Cutting a hexagonal antiprism into fragments: lower bounds in the Hubbard model

The 12 sites have one orbital each, and the 24 bonds are 1–2–…–12, 1–3, 1–11, 1–12, 2–4, 2–12, 3–5, 4–6, 5–7, 6–8, 7–9, 8–10, 9–11 and 10–12. The Hamiltonian is H = −t Σ hᵢⱼ + U Σ nᵢ↑nᵢ↓, where hᵢⱼ = Σσ (c†ᵢσ cⱼσ + h.c.) hops along a bond. Here t = 1 and U = 6, so energies are in units of t.

We bound E₀, the lowest energy of this finite lattice model with 11 electrons, using interacting pieces of at most five sites.

Bounds are rounded outwards (lower ones down, upper ones up), unless marked “about”. Gaps and percentages come from the printed numbers.

From above, the best determinant found, with Sᶻ = 3/2, gives −7.618 and a Lanczos vector of spin 1/2 over 731,808 determinants gives E₀ ≤ −9.262, with a hopping energy of −14.3. For a lower bound, put xᵢ = nᵢ − 1 and qᵢ = xᵢ²/2. Since Σxᵢ = −1, the on-site terms equal 6Σqᵢ − 3, and any multiple μ(Σxᵢ + 1) can be subtracted. If H is cut into pieces, E₀ is at least the sum of their lowest eigenvalues, each taken over all electron numbers N and spins S (Anderson's bound).

Start with the stars (a site and its neighbours). Each term is shared equally among those of the 12 pieces that contain it. Here μ = −0.6, which leaves a constant of −2.4. Like pieces share a row.

piece | how many | N, S | energy ≥
−0.25(h₁₂ + h₂₃ + h₃₄ + h₄₅) − (1/3)(h₁₃ + h₂₄ + h₃₅) + 1.2(q₁ + q₂ + q₃ + q₄ + q₅) + 0.12(x₁ + x₂ + x₃ + x₄ + x₅) | 12 | 4, 0 | −0.861

So E₀ ≥ −2.4 − 12×0.861 = −12.732. The pieces' ground states disagree: ⟨h₁₃⟩ is 0.48 in {1, 2, 3, 4, 12} but 0.76 in {1, 2, 3, 11, 12} (the symmetry-averaged trial state has 0.44), and ⟨q₁⟩ is 0.119 in {1, 2, 3, 4, 5} but 0.233 in {1, 2, 3, 11, 12} (the trial state has 0.111). Moving a little of a term to the piece where it contributes the higher energy raises the sum.

The next table tunes the shares, then adds a free-electron piece that spans the whole graph (its minimum is −Σ|one-electron levels|), and then lets overlapping pieces trade terms Sᵢ·Sⱼ, xᵢxⱼ and longer hops that cancel in the sum. Each entry has its own tuned μ.

pieces | how many | sites in each | equal | tuned | free piece | trades | gap/hopping energy | seconds
bonds | 24 | 2 | −31.73 | −31.73 | −17.73 | −17.73 | 59% | 0.2
stars | 12 | 5 | −12.66 | −12.01 | −12.01 | −11.84 | 18% | 1.4
connected triples | 48 | 3 | −23.10 | −17.37 | −15.37 | −15.25 | 42% | 0.5
triangles | 12 | 3 | −19.58 | −18.90 | −15.55 | −15.55 | 44% | 0.2
connected sets of four | 96 | 4 | −20.98 | −14.13 | −13.84 | −13.49 | 30% | 2.9
fused triangles (joined in pairs where they share a bond) | 12 | 4 | −15.22 | −14.82 | −14.07 | −13.98 | 33% | 0.2

For the stars, the three steps remove 19%, 0% and 5% of the equal shares' gap. Without the free piece, the tuned bonds do worse than simply dropping U, which gives about −18.93.

Here is a whole certificate on the stars, with the shares from the column “tuned” rounded. Here μ = −0.5, which leaves a constant of −2.5. Copies are images under the symmetries of H. A piece's slack is its mean in the symmetry-averaged trial state less its bound.

piece | copies | N, S | energy ≥ | slack
−0.2(h₁₂ + h₄₅) − 0.35(h₁₃ + h₃₅) − 0.3(h₂₃ + h₂₄ + h₃₄) + 0.55(q₁ + q₅) + q₂ + q₄ + 2.9q₃ + 0.05(x₁ + x₅) + 0.1(x₂ + x₄) + 0.2x₃ | 12 | 5, 1/2 | −0.806 | 0.242

So E₀ ≥ −2.5 − 12×0.806 = −12.172. The best entry in the table of all the cuts gives −11.84 ≤ E₀ ≤ −9.262.